Exact dimer ground states of a spin-1 chain with one dimer and a lone spin per cell

Each cell n ∈ ℤ has spins aₙ, bₙ and cₙ of length 1 (ħ = 1), in that order. With Tₙ = aₙ + bₙ,

H = D + λV, D = Σₙ 0.5 Tₙ², V = Σₙ [aₙ·Tₙ₊₁ − cₙ·Tₙ₊₁ + cₙ·Tₙ].

Singlets on these dimers have energy 0. Bracket the range −λ₋ ≤ λ ≤ λ₊ in which no state is lower.

Bounds are rounded outwards (lower ones down, upper ones up), but values after ≈ are rounded to the nearest. Percentages come from the printed bounds.

If C is a spin, or a sum of spins, outside a dimer of total spin T, and has length at most ℓ, then −r T²/2 ≤ C·T ≤ ℓ T²/2, with r = 1 for ℓ = ½ and ℓ + 1 otherwise, the triplet being the worst case. H ≥ 0 as long as each dimer's term in D pays for its terms in λV.

For λ > 0, the terms of V, grouped by dimer, obey (aₙ₋₁ + cₙ)·Tₙ − cₙ₋₁·Tₙ ≥ −(3 + 1) Tₙ²/2, so λ₊ ≥ 1/4. H is also the sum of the translates of

0.275 T₁² + 0.225 T₂² + λ[a₁·T₂ − c₁·T₂ + c₁·T₁],

which on a₁…b₂ first turns negative at |λ| = 0.2750 for total spin 0, 0.2763 for 1, 0.2807 for 2 and 0.3666 for 3 (and no sooner for any other), so λ₊ ≥ 0.275.

Any state with ⟨λV⟩ < 0 wins once |λ| > ⟨D⟩/|⟨V⟩|. Trial states that gained little or nothing are left out. As a product state that repeats every two cells, couple c₁ + b₂ (spin 2) with a₁ to total spin 1, pointing up, so that, for example, ⟨a₁·c₁⟩ = −3/2, ⟨cᶻ₁⟩ = 3/4 and ⟨aᶻ₁⟩ = −1/2; likewise c₂ + b₃ with a₂, pointing down. Per cell this has ⟨D⟩ = 19/8 and ⟨V⟩ = −83/16, so λ₊ ≤ 38/83 ≈ 0.4578. The best state of a finite run, with singlets and unpolarized lone spins elsewhere, gives λ₊ ≤ 0.3780 on c₁…c₂ (total spin 1), 0.3333 on a₁…c₂ (1) and 0.3232 on c₁…c₃ (1). Matrix-product states of bond dimension χ give λ₊ ≤ 0.8756/2.8267 ≤ 0.3098 (χ = 8), 0.7685/2.5279 ≤ 0.3041 (χ = 16) and 0.7556/2.4926 ≤ 0.3032 (χ = 32). The shares printed above for a₁…b₂ are rounded, so its optimized bound below is higher. Sharing each term among its copies in a cluster, equally or optimally, gives these lower bounds on λ₊:

best cluster tried of each length | equal shares | optimized | short of 0.3032 by | time
a₁…b₂ | 0.2499 | 0.276 | 9.0% | 0.04 s
a₁…c₂ | 0.220 | 0.276 | 9.0% | 0.08 s
c₁…c₃ | 0.260 | 0.281 | 7.3% | 0.3 s
a₁…b₃ | 0.222 | 0.287 | 5.3% | 3 s

So 0.287 ≤ λ₊ ≤ 0.3032. The lower bound comes from the row a₁…b₃, and the upper from the state with χ = 32, by separate certificates that are not printed.

For λ < 0, the terms of −V, grouped by dimer, obey cₙ₋₁·Tₙ − (aₙ₋₁ + cₙ)·Tₙ ≥ −(2 + 2) Tₙ²/2, so λ₋ ≥ 1/4. H is also the sum of the translates of

0.15 T₁² + 0.35 T₂² + λ[a₁·T₂ − c₁·T₂ + c₁·T₁],

which on a₁…b₂ first turns negative at |λ| = 0.29797 for total spin 0, 0.3419 for 1, 0.3000 for 2 and 0.4500 for 3 (and no sooner for any other), so λ₋ ≥ 0.297.

As a product state that repeats every cell, couple c₁ + a₂ (spin 2) with b₂ to total spin 1, pointing up, so that, for example, ⟨c₁·b₂⟩ = −3/2, ⟨cᶻ₁⟩ = 3/4 and ⟨bᶻ₂⟩ = −1/2. Per cell this has ⟨D⟩ = 1/2 and ⟨V⟩ = 7/8, so λ₋ ≤ 4/7 ≈ 0.5714. Finite runs give λ₋ ≤ 1/2 on c₁a₂b₂ (total spin 0), 0.3780 on c₁…c₂ (1), 0.3444 on a₁…c₂ (1) and 0.3353 on c₁…c₃ (1). Matrix-product states give λ₋ ≤ 0.4067/1.2223 ≤ 0.3328 (χ = 8) and 0.4087/1.2318 ≤ 0.3318 (χ = 16). The shares printed above for a₁…b₂ are rounded, so its optimized bound below is higher. Clusters give these lower bounds on λ₋:

best cluster tried of each length | equal shares | optimized | short of 0.3318 by | time
a₁…b₂ | 0.220 | 0.298 | 10% | 0.03 s
c₁…b₃ | 0.278 | 0.319 | 3.9% | 0.07 s
c₁…c₃ | 0.283 | 0.320 | 3.6% | 0.3 s
a₁…b₃ | 0.229 | 0.321 | 3.3% | 3 s

So 0.321 ≤ λ₋ ≤ 0.3318. The lower bound comes from the row a₁…b₃, and the upper from the state with χ = 16, by separate certificates that are not printed.